Spectral gap of a quantum graph with 13 vertices and 15 wires

The wires are AB, AC, AD, CE, CF, DI, DK, EG, EL, GH, GI, GJ, HJ, HM, IJ of length 1. The Hamiltonian is −d²/dx², with ψ continuous and outgoing slopes that add up to zero at each vertex, so λ₁ = 0. Bound the gap λ₂. Which wire's length matters most?

Bounds are rounded outwards (lower ones down, upper ones up). Percentages and ratios come from the printed bounds.

Cutting AB, CF, DK, EL or HM disconnects the graph, so rearrangement compares it only with an interval of the same length 15 (Nicaise): λ₂ ≥ π²/225 ≥ 0.0438.

From above, take ψ linear on each wire, with A = −9, B = −11, C = −8, D = −4, E = −2, F = −10, G = 6, H = 10, I = 4, J = 8, K = −5, L = −2, M = 12.

wire | ℓ | ∫ψ′² | ∫ψ | ∫ψ²
AB | 1 | 4 | −10 | 301/3
AC | 1 | 1 | −17/2 | 217/3
AD | 1 | 25 | −13/2 | 133/3
CE | 1 | 36 | −5 | 28
CF | 1 | 4 | −9 | 244/3
DI | 1 | 64 | 0 | 16/3
DK | 1 | 1 | −9/2 | 61/3
EG | 1 | 64 | 2 | 28/3
EL | 1 | 0 | −2 | 4
GH | 1 | 16 | 8 | 196/3
GI | 1 | 4 | 5 | 76/3
GJ | 1 | 4 | 7 | 148/3
HJ | 1 | 4 | 9 | 244/3
HM | 1 | 4 | 11 | 364/3
IJ | 1 | 16 | 6 | 112/3
all | 15 | 247 | 5/2 | 2236/3

With its mean removed, λ₂ ≤ 247/(2236/3 − (5/2)²/15) = 2964/8939 ≤ 0.3316.

On all such functions, ∫ψ′² − 0.33∫ψ² has the diagonal (2.67, 0.89, 2.67, 2.67, 2.67, 0.89, 3.56, 2.67, 2.67, 2.67, 0.89, 0.89, 0.89) and the off-diagonals −1.055 for ℓ = 1. Of its pivots 2.67, 0.473, 1.89, 1.56, 1.96, −0.084, 4.76, 2.44, 3.77, 1.57, 0.792, 0.505, 0.0019, one is negative, so these functions' gap exceeds 0.33. The rest of a general ψ vanishes at the vertices, adds its energy without a cross term, and costs at least π². By Cauchy–Schwarz, 1/λ₂ ≤ 1/0.33 + 1/π², so λ₂ ≥ 0.3193. Dividing the wires into equal elements, the same two arguments give:

length | nodes | lower | upper | width/upper | time
1 | 13 | 0.319 | 0.331 | 3.6% | 1 ms
1/2 | 28 | 0.3211 | 0.3239 | 0.86% | 2 ms
1/4 | 58 | 0.32152 | 0.32219 | 0.21% | 4 ms
1/8 | 118 | 0.32161 | 0.32178 | 0.053% | 9 ms

On a wire of length ℓ, a solution of energy k² is fixed by its end values, which allows an exact count. The number of levels below k² is Σ⌊kℓ/π⌋ plus the number of negative Gaussian pivots of the vertex matrix with diagonal Σ cot kℓ and off-diagonals −1/sin kℓ.

Here every kℓ is below π, so only the pivots count.

k | pivots, A to M | count
0.56713 | 4.71, 0.834, 3.33, 2.75, 3.45, −0.150, 8.35, 4.30, 6.62, 2.75, 1.40, 0.889, 4.9×10⁻⁵ | 1
0.56714 | 4.71, 0.834, 3.33, 2.75, 3.45, −0.150, 8.35, 4.29, 6.62, 2.75, 1.40, 0.889, −6.2×10⁻⁵ | 2

The count alone gives 0.321636 ≤ λ₂ ≤ 0.321648, and its lower bound is 7.3 times the first one.

Shortening a wire cannot lower λ₂. Here each in turn loses a length of 1/2.

wire | trial ψ at its vertices | new λ₂ ≥ | new λ₂ ≤ | change of midpoint
DI | −4, 4 | 0.36550 | 0.36551 | +14%
EG | −2, 6 | 0.36234 | 0.36235 | +13%
CE | −8, −2 | 0.35750 | 0.35751 | +11%
AD | −9, −4 | 0.35057 | 0.35058 | +9.0%
GH | 6, 10 | 0.34988 | 0.34989 | +8.8%
IJ | 4, 8 | 0.34233 | 0.34234 | +6.4%
AB | −9, −11 | 0.34400 | 0.34401 | +7.0%
CF | −8, −10 | 0.33870 | 0.33871 | +5.3%
GI | 6, 4 | 0.33025 | 0.33026 | +2.7%
GJ | 6, 8 | 0.33488 | 0.33489 | +4.1%
HJ | 10, 8 | 0.34395 | 0.34396 | +6.9%
HM | 10, 12 | 0.34861 | 0.34862 | +8.4%
AC | −9, −8 | 0.34013 | 0.34014 | +5.7%
DK | −4, −5 | 0.32552 | 0.32553 | +1.2%
EL | −2, −2 | 0.32242 | 0.32243 | +0.24%

Among these, the largest rise is 14%, for DI.